Rydberg blockade on a 10-site patch of the honeycomb lattice, at detuning Δ = 4

10 atoms sit on a triangular grid of spacing 1 (dots are empty):
 .   .   1   2   .   3
   4   5   .   6   7
 8   .   9  10   .   .
A radius of 2.3 blockades 27 pairs. No such pair may be doubly excited. In units of half the Rabi frequency, H = −Σ σˣᵢ − Δk on the allowed configurations, where k counts excited atoms and Δ = 4. Bound the lowest energy E₀.

Bounds, including those on Hψ/ψ, ⟨k⟩ and the cliques' levels, are rounded outwards (lower ones down, upper ones up). Widths come from the printed bounds.

Keeping the blockade only inside the cliques {1,2,5,6,9,10}, {3,7}, {4,8} enlarges the space, which can only lower the energy. Each clique is then a superatom whose drive grows as √size, with lowest level −(4 + √(16 + 4×6))/2 > −5.163 and −(4 + √(16 + 4×2))/2 > −4.45, so E₀ ≥ −5.163 − 2×4.45 = −14.063.

Off-diagonal elements are ≤ 0, so E₀ ≥ min Hψ/ψ for any ψ > 0 (Barta). The N(k) configurations with k excitations leave at most F(k) atoms free to be excited. Take ψ = 1.4ᵏ. Then Hψ/ψ (last column) is lowest for an excited set that leaves the most free:
k | N | such a set | its free atoms | F | −k/1.4 − 4k − 1.4F ≥
0 | 1 | {} | {1…10} | 10 | −14
1 | 10 | {3} | {1,4,5,8,9,10} | 6 | −13.12
2 | 18 | {1,8} | {3,7} | 2 | −12.23
3 | 4 | {1,3,8} | {} | 0 | −14.15
So this ψ gives E₀ ≥ −14.15. From above, ψ = 5.6ᵏ weights the rows by N×31.36ᵏ ≈ 1, 314, 17,702, 123,364. The unrounded weights give ⟨k⟩ ≥ 2.870, so E₀ ≤ −(4 + 2/5.6)⟨k⟩ ≤ −12.50.

Now let ψ be any function of k. Barta gives E₀ ≥ −13.47 if every ratio r(k) = ψ(k+1)/ψ(k) has F(k)r(k) ≤ 13.47 − 4k − k/r(k−1). Rounding each down:
  r(0) = 13.47/10 → 1.347
  r(1) = (13.47 − 4 − 1/1.347)/6 → 1.454
  r(2) = (13.47 − 8 − 2/1.454)/2 → 2.047
and finally 13.47 − 12 − 3/2.047 ≈ 0.0044 ≥ 0. This is a tridiagonal eigenproblem with squared off-diagonals (k+1)F(k) = 10, 12, 6. Rayleigh's upper bound replaces F(k) by its mean (k+1)N(k+1)/N(k), giving 10, 2²×18/10 ≈ 7.20, 3²×4/18 ≈ 2.00.

Or each excited atom brings its own factor:
atoms | neighbours | factor | true occupation ≈
3, 8 | 3: {2,6,7} | 2.11 | 0.80
4, 7 | 4: {1,5,8,9} | 2.11 | 0.13
1, 10 | 1: {2,4,5,6,9,10} | 2.1 | 0.46
2, 5, 6, 9 | 2: {1,3,5,6,7,9,10} | 0.2 | 0.0003
Of the 33 configurations, none is worse than the first of these three:
  {2,4} excited, none free: −8 − 1/0.2 − 1/2.11 ≥ −13.474
  {3,5} excited, none free: −8 − 1/2.11 − 1/0.2 ≥ −13.474
  none excited, all free: −2×2.1 − 4×0.2 − 4×2.11 ≥ −13.440
So E₀ ≥ −13.474, against −14.15 with one factor.

Barta's and Rayleigh's bounds, each optimized separately, with parameters counted after symmetry and widths relative to the 1.0691 that driving provably gains below −12:
  ψ(k), from the two tridiagonal eigenvalues (3 parameters): [−13.4667, −12.5519], 86%
  a factor per excited atom (4 parameters): [−13.4265, −13.0224], 38%
  × a function of k (6 parameters): [−13.3522, −13.0241], 31%
  × a factor per free atom (9 parameters): [−13.0722, −13.0669], 0.50%
  × pair factors at distance 2 in the blockade graph (11 parameters): [−13.0721, −13.0672], 0.46%
  eigenvector (all 33 configurations): [−13.0692, −13.0691]

Eigenvectors also give E₀ ≥ −12.3808 at Δ = 3.75 and −13.7637 at 4.25. By concavity in Δ, the ground state's ⟨k⟩ lies between 4(13.0691 − 12.3808) = 2.7532 and 4(13.7637 − 13.0691) = 2.7784. So a measurement finds one of the 4 maximum independent sets with probability ≥ ⟨k⟩ − 2 ≥ 0.7532 (numerically 0.79).